Free energy of the spin-½ transverse-field Ising antiferromagnet on the trellis lattice at T = 3

The infinite trellis lattice has sites A and B in each cell (x,y). The bonds are A–A(1,0), A–B, A–B(−1,0), A–B(0,−1), B–B(1,0) and their translates, where a bare letter means cell 0. Each site has Pauli matrices X, Y, Z, and H is the sum of XᵢXⱼ over bonds and −4 Zᵢ over sites. Bound f = −T ln tr e^(−H/T) per site.

Bounds are rounded outwards (lower ones down, upper ones up). Gaps and their scale Δ come from the printed numbers, and Δ is rounded up.

Cover the lattice with copies of a tile of N sites. The product of their Gibbs states gives Nf ≤ −T ln tr e^(−H_tile/T) + ⟨cut bonds⟩ (Gibbs–Bogoliubov). For a lower bound, put bonds related by H's symmetries in one class, and divide each coupling in the tile by the share of its class that the tiles keep. H is then the mean of that tiling's symmetric images, and as f is concave in H, Nf is at least the scaled tile's free energy.

The tile 1 = A, 2 = B has these levels.
even number of ↓: on ↑↑, ↓↓, [−8, 1; 1, 8] gives −√65, √65
odd number of ↓: on ↑↓, ↓↑, [0, 1; 1, 0] gives −1, 1
The trace is e^(2.68742) + e^(1/3) + e^(−1/3) + e^(−2.687) ≈ 16.874, and the cut bonds average zero, so f ≤ −4.2386. It lacks a class of bond, and so gives no lower bound.

The tile 1 = B(−1,0), 2 = A, 3 = B, 4 = A(1,0), repeated by (2,0) and (0,1), has these levels.
even number of ↓: the characteristic polynomial has the factor E⁵ − E⁴ − 274E³ + 242E² + 2065E + 15, and the levels are −16.273, −2.364, −1 (×2), −0.007, 1, 3.277, 16.367
odd number of ↓: the characteristic polynomial has the factor E⁴ − 2E³ − 144E² + 130E + 4111, and the levels are −9.716, −9, −√65, −5.843, 6.621, 7, √65, 10.937
With them unrounded, the trace is e^(5.424) + e^(3.24) + e^(3) + e^(2.69) + e^(1.95) + … ≈ 301.5, so f ≤ −4.2815.

These are the bounds from the most compact tiles found, with times that leave out that search.
N | bonds kept | f ≥ | f ≤ | time
2 | 1 of 5 | – | −4.2386 | 0.02 s
4 | 5 of 10 | – | −4.2815 | <0.01 s
6 | 9 of 15 | – | −4.2966 | 0.01 s
8 | 13 of 20 | – | −4.3041 | 0.03 s
10 | 17 of 25 | −4.4550 | −4.3143 | 0.7 s

Now order the sites by y, then x, then letter. Give each a shield, a few earlier sites, and let h be its bonds to earlier sites plus its field. By strong subadditivity, f is at least the mean over sites of ⟨h⟩ − T[S(site and shield) − S(shield)]. Each term alone is at least −T ln λmax(R), where R is e^(−h/T) traced over the site.
A has the earlier neighbours B(−1,0), A(−1,0), B(0,−1), and R has eigenvalues 4.206 (×6), 5.483 (×2). Its shield then grows by B(1,−1).
B has the earlier neighbours A, B(−1,0), and R has eigenvalues 4.057 (×2), 4.665 (×2). Its shield then grows by B(1,−1), B(2,−1).
So −(3/2) ln(5.483 × 4.665) gives f ≥ −4.87. The Markov entropy decomposition instead minimizes that mean over density matrices that agree wherever their images under H's symmetries overlap, with shields grown to k sites. Its gap to the best tiling's f ≤ −4.3143 is given relative to Δ = 2.30, the most that the best lower bound lets f lie below −T ln 2.
k | unknown averages | f ≥ | gap/Δ | time
2 | 63 | −4.4034 | 3.9% | 0.2 s
3 | 101 | −4.3965 | 3.6% | 0.2 s
4 | 412 | −4.3746 | 2.6% | 0.9 s

These are some uncertified averages in the density matrices that attain those bounds, with a dash where none of them holds the sites.
average | k = 2 | k = 3 | k = 4
⟨XX⟩ on A, A(1,0) | −0.169 | −0.180 | −0.153
⟨XX⟩ on A, B | −0.113 | −0.101 | −0.102
⟨XX⟩ on A, B(0,−1) | −0.222 | −0.209 | −0.178
⟨Z⟩ on A | 0.815 | 0.817 | 0.826
⟨XX⟩ on B(−1,0), B(0,−1) | 0.170 | 0.011 | 0.013
⟨XX⟩ on A(−1,0), B(0,−1) | 0.320 | 0.376 | 0.107
⟨XX⟩ on B(−1,0), B(1,−1) | – | −0.251 | −0.036

For comparison, the high-temperature series −T ln 2 − (37/4)T⁻¹ + T⁻² + (267/8)T⁻³ is no bound. It is set beside the bounds on f here.
T | k = 3 ≥ | tiles ≤ | series
12 | −9.088 | −9.034 | −9.062
6 | −5.581 | −5.502 | −5.518
3 | −4.397 | −4.314 | −3.816
3/2 | −4.186 | −4.106 | 3.127
3/4 | −4.197 | −4.096 | 68.036